Testing a trial state with one node for a quadratic-plus-quartic potential on the half-line

(a) A particle on the half-line x > 0, with ψ(0) = 0, has H = −d²/dx² + V with V = 9x⁴ + x² (ħ²/2m = 1). E₀ < E₁ < … are its levels. Writing ψ = xf(x) makes f a radial function in 3 dimensions, with ∇²f = f″ + 2f′/x and weight x². The state f = (x² − 2/3)φ with φ = e^(−2x²) has as many nodes as the eigenfunction of E₁, and mean energy C. Prove or refute the claim E₁ ≤ C.
(b) As in (a), with V = 9x⁴ + 2x² and f = (x² − 3/5)φ.

Bounds are rounded outwards (lower ones down, upper ones up), and C is rounded towards E₁. Gaps and percentages come from the rounded numbers as printed.

(a) The variational principle covers the trial state only if it is orthogonal to the exact lowest state. Here f′/φ = 14x/3 − 4x³. Averaging over the normalized φ², ⟨xⁿ⁺²⟩/⟨xⁿ⟩ = (n + 3)/8, so ⟨x²⟩ = 3/8, ⟨x⁴⟩ = 15/64, ⟨x⁶⟩ = 105/512 and ⟨x⁸⟩ = 945/4096. Then
  norm = ⟨x⁴ − 4x²/3 + 4/9⟩ = 15/64 − 1/2 + 4/9 = 103/576
  kinetic = ⟨16x⁶ − 112x⁴/3 + 196x²/9⟩ = 105/32 − 35/4 + 49/6 = 259/96
  potential = ⟨9x⁸ − 11x⁶ + 8x⁴/3 + 4x²/9⟩ = 8505/4096 − 1155/512 + 5/8 + 1/6 = 7523/12288
so C = (259/96 + 7523/12288)/(103/576) = 122025/6592 < 18.52.

The harmonic potential V₀ = 16x² has levels eₙ = 4(4n + 3). Since
  V − V₀ + 25/4 = 9x⁴ − 15x² + 25/4 = 9(x² − 5/6)² ≥ 0
min–max gives E₁ ≥ 28 − 25/4 = 87/4. That exceeds C, so the claim is false.

A second Ritz value is always an upper bound. Take φ = e^(−9x²/4) and the orthogonal χ = (x² − 1/3)φ. Matrix elements are taken as (g, Hh) = ∫(g′h′ + Vgh). Averaging over the normalized φ², ⟨xⁿ⁺²⟩/⟨xⁿ⟩ = (n + 3)/9, so ⟨x²⟩ = 1/3, ⟨x⁴⟩ = 5/27, ⟨x⁶⟩ = 35/243 and ⟨x⁸⟩ = 35/243. Then
  (φ, Hφ) = ⟨9x⁴ + 85x²/4⟩ = 5/3 + 85/12 = 35/4
  (φ, Hχ) = ⟨9x⁶ + 73x⁴/4 − 193x²/12⟩ = 35/27 + 365/108 − 193/36 = −37/54
  (χ, Hχ) = ⟨9x⁸ + 61x⁶/4 − 187x⁴/6 + 445x²/36⟩ = 35/27 + 2135/972 − 935/162 + 445/108 = 895/486
  ‖χ‖² = ⟨x⁴ − 2x²/3 + 1/9⟩ = 5/27 − 2/9 + 1/9 = 2/27
The Ritz values solve (E − 35/4)(E − 895/36) = 1369/216, so E₀ ≤ 605/36 − √((145/18)² + 1369/216) < 8.37 and E₁ ≤ 605/36 + √((145/18)² + 1369/216) < 25.25.

So 21.75 ≤ E₁ ≤ 25.25, a gap of 21% of the spacing E₁ − E₀ (16.6). Numerically (uncertified) E₁ ≈ 24.966. On the same scale the lower bound misses it by 19%, and the upper by 1.7%.

(b) Here f′/φ = 22x/5 − 4x³. Averaging over the normalized φ², ⟨xⁿ⁺²⟩/⟨xⁿ⟩ = (n + 3)/8, so ⟨x²⟩ = 3/8, ⟨x⁴⟩ = 15/64, ⟨x⁶⟩ = 105/512 and ⟨x⁸⟩ = 945/4096. Then
  norm = ⟨x⁴ − 6x²/5 + 9/25⟩ = 15/64 − 9/20 + 9/25 = 231/1600
  kinetic = ⟨16x⁶ − 176x⁴/5 + 484x²/25⟩ = 105/32 − 33/4 + 363/50 = 1833/800
  potential = ⟨9x⁸ − 44x⁶/5 + 21x⁴/25 + 18x²/25⟩ = 8505/4096 − 231/128 + 63/320 + 27/100 = 75633/102400
so C = (1833/800 + 75633/102400)/(231/1600) = 103419/4928 < 20.99.

The harmonic potential V₀ = 16x² has levels eₙ = 4(4n + 3). Since
  V − V₀ + 49/9 = 9x⁴ − 14x² + 49/9 = 9(x² − 7/9)² ≥ 0
min–max gives E₁ ≥ 28 − 49/9 = 203/9. That exceeds C, so the claim is false.

Take φ = e^(−9x²/4) and the orthogonal χ = (x² − 1/3)φ. Averaging over the normalized φ², ⟨xⁿ⁺²⟩/⟨xⁿ⟩ = (n + 3)/9, so ⟨x²⟩ = 1/3, ⟨x⁴⟩ = 5/27, ⟨x⁶⟩ = 35/243 and ⟨x⁸⟩ = 35/243. Then
  (φ, Hφ) = ⟨9x⁴ + 89x²/4⟩ = 5/3 + 89/12 = 109/12
  (φ, Hχ) = ⟨9x⁶ + 77x⁴/4 − 197x²/12⟩ = 35/27 + 385/108 − 197/36 = −11/18
  (χ, Hχ) = ⟨9x⁸ + 65x⁶/4 − 191x⁴/6 + 449x²/36⟩ = 35/27 + 2275/972 − 955/162 + 449/108 = 923/486
  ‖χ‖² = ⟨x⁴ − 2x²/3 + 1/9⟩ = 5/27 − 2/9 + 1/9 = 2/27
The Ritz values solve (E − 109/12)(E − 923/36) = 121/24, so E₀ ≤ 625/36 − √((149/18)² + 121/24) < 8.79 and E₁ ≤ 625/36 + √((149/18)² + 121/24) < 25.94.

So 22.55 ≤ E₁ ≤ 25.94, a gap of 20% of the spacing E₁ − E₀ (17.0). Numerically (uncertified) E₁ ≈ 25.699. On the same scale the lower bound misses it by 19%, and the upper by 1.4%.